Handy–Bessis bounds for a linear rotor in the potential 30 cos²θ + 20 cos⁶θ, with M = 2

A linear rigid rotor at an angle θ to a field has H = J² + V, with V = 30 cos²θ + 20 cos⁶θ, in units of its rotational constant. Its angular momentum about the field is M = 2, and J is not truncated. Bound the lowest level of this sector, E₀.

Bounds, including derived ones, are rounded outwards (lower ones down, upper ones up). Widths and widening factors come from the printed numbers.

Let z = cos θ, with a prime for d/dz. The lowest state has no node, so μₜ = ∫zᵗ Gψ dz, with G = (1 − z²), are the moments of a positive measure. For a test function Gh, (H − E)Gh = GR with
  R = (z² − 1)h″ + 6zh′ + (20z⁶ + 30z² + 6 − E)h.
At E = E₀, ∫GRψ dz = 0. Taking h = zᵗ for even t gives
  20μₜ₊₆ + 30μₜ₊₂ + [(t + 2)(t + 3) − E]μₜ − t(t − 1)μₜ₋₂ = 0
With μ₀ = 1, in terms of E, μ₂ and μ₄,
  μ₆ = −0.3 + 0.05E − 1.5μ₂
  μ₈ = 0.1 − μ₂ + 0.05Eμ₂ − 1.5μ₄
  μ₁₀ = 0.45 − 0.075E + 2.85μ₂ − 2.1μ₄ + 0.05Eμ₄
  μ₁₂ = (372 − 78E + E² + 2760μ₂ − 60Eμ₂ + 1500μ₄)/400
  μ₁₄ = (−826 + 103E − 1190μ₂ − 130Eμ₂ + E²μ₂ + 4560μ₄ − 60Eμ₄)/400

Their Hankel matrix must be positive, also when weighted by 1 − z². For instance,
  μ₂μ₆ − μ₄² = −0.3μ₂ + 0.05Eμ₂ − 1.5μ₂² − μ₄² ≥ 0
  μ₄μ₈ − μ₆² = (−36 + 12E − E² − 360μ₂ + 60Eμ₂ + 40μ₄ − 900μ₂² − 400μ₂μ₄ + 20Eμ₂μ₄ − 600μ₄²)/400 ≥ 0
Where that fails, some h has R > 0, which the integral above forbids at E₀. At E = 5.7,
  h = 1
  h′ = 0
  h″ = 0
  R = 20z⁶ + 30z² + 0.3
R is positive for −1 < z < 1, term by term. As h > 0 too, the local energy E + R/h exceeds E, and E₀ > 5.7 (Barta).
At E = 9.14,
  h = z⁴ − 2z² + 1.27
  h′ = 4z³ − 4z
  h″ = 12z² − 4
  R = 20z¹⁰ − 40z⁸ + 55.4z⁶ − 27.14z⁴ + 4.38z² + 0.0122
R is positive for −1 < z < 1, with minimum 0.012 at z = 0. Also h > 0, so E₀ > 9.14.
At E = 11,
  h = z² − 0.6
  h′ = 2z
  h″ = 2
  R = 20z⁸ − 12z⁶ + 30z⁴ − 9z² + 1
R is positive for −1 < z < 1, with minimum 0.29 at z ≈ ±0.400. Here h changes sign at z ≈ ±0.775. Kept only where h < 0, so that hR < 0, the test function is a trial state of energy below E, so E₀ < 11.
At E = 9.6,
  h = −z⁴ + 2.5z² − 1.5
  h′ = −4z³ + 5z
  h″ = −12z² + 5
  R = −20z¹⁰ + 50z⁸ − 60z⁶ + 42.6z⁴ − 7z² + 0.4
R is positive for −1 < z < 1, with minimum 0.071 at z ≈ ±0.319. Here h < 0, so the local energy E + R/h is below E, and E₀ < 9.6.
The table has the best bounds found as more moments are used, each with an exactly checked h. Diagonalization guides the search for E. The interval's width is relative to the first excitation energy in this sector, E₁ − E₀ ≈ 11.7.

moments up to | largest parity block | E₀ | width | seconds
z⁶ | 2 | [5.9, 56.4] | 4.3 | 0.04
z⁸ | 3 | [7.5, 10.4] | 0.25 | 0.03
z¹⁰ | 3 | [9.18, 9.49] | 0.026 | 0.04
z¹² | 4 | [9.251, 9.302] | 0.0044 | 0.05
z¹⁴ | 4 | [9.2801, 9.289] | 7.6×10⁻⁴ | 0.05
z¹⁶ | 5 | [9.28272, 9.28337] | 5.6×10⁻⁵ | 0.05
z²⁰ | 6 | [9.283129, 9.2831378] | 7.5×10⁻⁷ | 0.06
z²⁴ | 7 | [9.2831343, 9.2831345] | 1.7×10⁻⁸ | 0.1

With moments up to z¹⁰: leaving out the matrix weighted by 1 − z² widens the interval to [9.18, 10.4], by a factor of 3.9.

Perturbation theory about the free rotor multiplies its lowest state by 1 + h₁ + h₂ + …, with
  h₁ = (−1635z² − 175z⁴ − 210z⁶)/693
  h₂ = (63131681400z² + 119143898125z⁴ + 29233091790z⁶ + 29071873215z⁸ + 2932934004z¹⁰ + 1456755300z¹²)/49034383398
Its partial sums, of the terms as rounded, compare with the best bounds on E₀ as follows.

order | energy term | sum | (sum − nearer bound)/(E₁ − E₀)
0 and 1 | 2476/231 ≈ 10.7186 | 10.7186 | 0.12
2 | ≈ −2.5750 | 8.1436 | −0.097
3 | ≈ 2.0693 | 10.2129 | 0.079
4 | ≈ −1.5986 | 8.6143 | −0.057
5 | ≈ 1.0226 | 9.6369 | 0.030
6 | ≈ −0.3842 | 9.2527 | −0.0026

Let E* be the lowest level for M = 3. With test functions (1 − z²)^(3/2) h,
  R = (z² − 1)h″ + 8zh′ + (20z⁶ + 30z² + 12 − E)h
  20μₜ₊₆ + 30μₜ₊₂ + [(t + 3)(t + 4) − E]μₜ − t(t − 1)μₜ₋₂ = 0
  μ₆ = −0.6 + 0.05E − 1.5μ₂
  μ₈ = 0.1 − 1.5μ₂ + 0.05Eμ₂ − 1.5μ₄
  μ₁₀ = 0.9 − 0.075E + 2.85μ₂ − 2.8μ₄ + 0.05Eμ₄
At E = 14.7,
  h = z⁴ − 2z² + 1.476
  h′ = 4z³ − 4z
  h″ = 12z² − 4
  R = 20z¹⁰ − 40z⁸ + 59.52z⁶ − 18.7z⁴ + 1.68z² + 0.0148
R is positive for −1 < z < 1, with minimum 0.015 at z = 0. Also h > 0, so E* > 14.7.
At E = 15.6,
  h = z² − 0.7
  h′ = 2z
  h″ = 2
  R = 20z⁸ − 14z⁶ + 30z⁴ − 6.6z² + 0.52
R is positive for −1 < z < 1, with minimum 0.14 at z ≈ ±0.343. Here h changes sign at z ≈ ±0.837, so E* < 15.6.
Moments up to z²⁴ put E* in [14.7769684, 14.7769685], and E* − E₀ in [5.4938339, 5.4938342].